Weighted clusters for the spin-1/2 XY model on the Pt₃O₄ net, Δ = 0

Spins 1/2 sit on the infinite Pt₃O₄ net (four- and three-coordinated sites). Its 3D cell has 14 sites (A1 to A6, B1 to B8), and B2(0,1,0) is B2 shifted by (0,1,0) cells. Each cell's 24 bonds are equivalent, with J = 1: A1–B1, A1–B2, A1–B3, A1–B4, A2–B2(0,1,0), A2–B3, A2–B6, A2–B8(0,1,0), A3–B1(0,−1,0), A3–B4, A3–B5, A3–B7, A4–B5, A4–B6, A4–B7(0,1,0), A4–B8, A5–B2, A5–B4(0,0,1), A5–B5(1,0,1), A5–B8(1,0,0), A6–B1, A6–B3(0,0,−1), A6–B6(1,0,−1), A6–B7(1,1,0).
H = Σ J (SˣᵢSˣⱼ + SʸᵢSʸⱼ + Δ SᶻᵢSᶻⱼ) counts each bond once, with Δ = 0 and ħ = 1. Bound the ground-state energy per site, e.

Bounds are rounded outwards (lower ones down, upper ones up). Unless stated otherwise, gaps and percentages come from the printed numbers.

Let t be the mean of ⟨SˣSˣ + SʸSʸ⟩ over the bonds and z that of ⟨SᶻSᶻ⟩ over the bonds. Then e = (12/7)t. One bond splits by its total Sᶻ, with levels −0.5, 0.5, 0. Term by term, e ≥ −(12/7) × 0.5 > −0.8572.

Any state bounds e from above. These repeat a unit along the given cell vectors, perhaps with commuting or disjoint gates on top, so that interval arithmetic can evaluate them on the infinite lattice.
optimized unit | repeated by | e ≤
14 unentangled spins | (1,0,0) (0,1,0) (0,0,1) | −0.4285
14 spins with 24 commuting gates exp(−iθSᶻSᶻ), one a bond, in local axes | (1,0,0) (0,1,0) (0,0,1) | −0.4694
one 16-site and one 12-site cluster | (1,0,0) (0,1,1) (0,1,−1) | −0.4550
one 16-site and one 12-site cluster joined by six 4-site gates | (1,0,0) (0,1,0) (0,0,2) | −0.4691

For Anderson's cluster bound, spread one cell's total couplings, 24 for t and 0 for z, over the matching terms in a cluster, to make an operator W. Averaged over its symmetry copies, ⟨W⟩ = 14e in the ground state, so e ≥ λ/14 for its lowest eigenvalue λ. The weights can be tuned, and other terms added with weights that cancel over equivalent places, since neither changes that average. These are six of 46 clusters tried with tuned weights, each the best trade-off of bound and simplicity in its size range, except V, picked as a weaker contrast:
I, A1 with its four neighbours: A1, B1, B2, B3, B4
II, B1 with its three neighbours and three further sites: B1, A1, B2, A6, A3(0,1,0), B3, B4
III, A1 with its four neighbours and four further sites: A1, B1, B2, B3, B4, A2, A5(0,0,−1), A3, A6(0,0,1)
IV, B1 with its three neighbours and eight further sites: B1, A1, A6, A3(0,1,0), B3(0,0,−1), B4(0,1,0), B3, B4, B7(0,1,0), B7(1,1,0), B5(0,1,0), B6(1,0,−1)
V, an octagon with four of its twelve neighbours: A1, B2, A2(0,−1,0), B8, A4, B5, A3, B4, A5, A5(−1,0,0), A5(0,0,−1), A5(−1,0,−1)
VI, A1 with its four neighbours and eight further sites: A1, B1, B2, B3, B4, A2, A3, A5, A6, A2(0,−1,0), A3(0,1,0), A5(0,0,−1), A6(0,0,1)

The table has certified lower bounds on e, with the number of free weights in brackets. The gap is from a row's best bound to the best trial state's energy, relative to that energy's magnitude, 0.4694.
cluster | sites | bonds | equal weights | tuned weights | added pair terms | added four-site terms | gap | seconds
I | 5 | 4 | −0.5249 | none free | none free | none free | 12% | <0.1
II | 7 | 6 | −0.5266 | −0.5116 (6) | −0.5085 (12) | −0.5084 (34) | 8.3% | 0.3
III | 9 | 8 | −0.5263 | −0.5046 (4) | −0.5005 (8) | −0.5004 (19) | 6.6% | 0.8
IV | 12 | 11 | −0.5166 | −0.4982 (10) | −0.4906 (46) | not run | 4.5% | 4
V | 12 | 12 | −0.5269 | −0.5196 (2) | −0.5182 (4) | not run | 10% | 0.6
VI | 13 | 12 | −0.5241 | −0.4958 (2) | −0.4916 (4) | not run | 4.7% | 1
On IV, tuned weights close 39% of the gap from −0.5166 and added pair terms 16%. The 9 sites of III beat the 12 of V by 0.0178.

Number the sites of IV from 1 to 12. Each row's terms share its weight evenly.
for | terms | equal weight | mean in a ground state of that W | tuned weight
t | 1–2 | 24/11 | −0.265 | 3.3
t | 1–3, 1–4 | 48/11 | −0.245 | 13.2
t | 2–7, 2–8 | 48/11 | −0.336 | 0.3
t | 3–5, 4–6 | 48/11 | −0.315 | 2.4
t | 3–10, 4–9 | 48/11 | −0.315 | 2.4
t | 3–12, 4–11 | 48/11 | −0.315 | 2.4
z | 1–2 | 0 | −0.050 | −0.8
z | 1–3, 1–4 | 0 | −0.038 | −5.9
z | 2–7, 2–8 | 0 | −0.094 | 1.1
z | 3–5, 4–6 | 0 | −0.068 | 1.8
z | 3–10, 4–9 | 0 | −0.068 | 1.9
z | 3–12, 4–11 | 0 | −0.068 | 1.9
Equal weights let t be −0.336 on 2–7 but −0.245 on the equivalent 1–3. Tuning gives these two terms the weights 0.15 and 6.6, and both means become −0.291 in a mixture of the tuned W's lowest states. For total Sᶻ = 0, 1, 2, 3, 4, W's lowest levels are −6.9747, −6.9666, −6.8586, −6.5728, −5.7121, and no other sector goes below the least of them. With these rounded weights, interval Cholesky factorization proves W ≥ −6.9747, so e ≥ −0.4982.

That optimum still tells apart operators that the lattice makes equivalent. Added terms equalize the sets (a), (b) and (c) in turn, each the best of up to four tried, using ten of the 36 further free weights.
set | added terms | mean just before its turn | weight
(a) | SˣSˣ + SʸSʸ on 1–5, 1–6 | 0.248 | −0.66
(a) | SˣSˣ + SʸSʸ on 1–7, 1–8 | 0.232 | −2.45
(a) | SˣSˣ + SʸSʸ on 1–9, 1–10 | 0.248 | −0.67
(a) | SˣSˣ + SʸSʸ on 5–12, 6–11 | 0.267 | 1.89
(a) | SˣSˣ + SʸSʸ on 9–11, 10–12 | 0.267 | 1.89
(b) | SˣSˣ + SʸSʸ on 1–11, 1–12 | 0.255 | −0.95
(b) | SˣSˣ + SʸSʸ on 5–10, 6–9 | 0.264 | 1.02
(b) | SˣSˣ + SʸSʸ on 7–8 | 0.249 | −0.07
(c) | Sᶻ₁Sᶻ₅, Sᶻ₁Sᶻ₆ | −0.009 | −0.39
(c) | Sᶻ₁Sᶻ₇, Sᶻ₁Sᶻ₈ | −0.011 | −0.78
(c) | Sᶻ₁Sᶻ₉, Sᶻ₁Sᶻ₁₀ | −0.009 | −0.39
(c) | Sᶻ₅Sᶻ₁₂, Sᶻ₆Sᶻ₁₁ | 0.002 | 0.78
(c) | Sᶻ₉Sᶻ₁₁, Sᶻ₁₀Sᶻ₁₂ | 0.002 | 0.78
The twelve earlier weights are now 1.81, 10.2, −0.92, 4.15, 4.13, 4.63, 1.18, −1.19, 1.51, −0.33, −0.31, −0.86. With this rounding, W ≥ −6.9096, so e ≥ −0.4936, a gain of 0.0046. With unrounded weights, the three steps bring 72%, 5% and 23% of the gain. The table's −0.4906 comes from a separate certificate, with all 46 free weights tuned to seven decimals.

The best lower bound is the table's entry for IV with added pair terms, whose certificate isn't printed. So −0.4906 ≤ e ≤ −0.4694, which is 0.0409 to 0.0621 below the unentangled state's −0.4285. Quantum Monte Carlo on 896 sites at temperature 1/40 gives an uncertified −0.4745 ± 0.0001, 76% of the way from the lower bound to the upper.
uncertified mean | optimum of cluster IV | best trial state | difference × coefficient in e
t | −0.2862 | −0.2738 | 0.0213
z | −0.0515 | −0.0447 | 0.0000
The last column adds up to 0.0213, which differs from cluster IV's gap of 0.0212 owing to rounding.

Retuning cluster IV, without added terms, at other values of Δ gives these bounds, beside its uncertified means:
Δ | e ≥ | t | z
−0.6 | −0.4495 | −0.28 | −0.04
−0.4 | −0.4635 | −0.29 | −0.04
−0.2 | −0.4798 | −0.29 | −0.05
0.2 | −0.5188 | −0.29 | −0.06
0.4 | −0.5416 | −0.29 | −0.07
0.8 | −0.5938 | −0.28 | −0.08
Used as a trial state at another Δ, the original ground state has energy e + ((12/7)z)(Δ), which can't be below that row's bound. Since e ≤ −0.4694, Δ = 0.8 gives z ≥ (−0.5938 + 0.4694)/(48/35) ≥ −0.091 and Δ = −0.6 gives z ≤ (−0.4495 + 0.4694)/(−36/35) ≤ −0.019.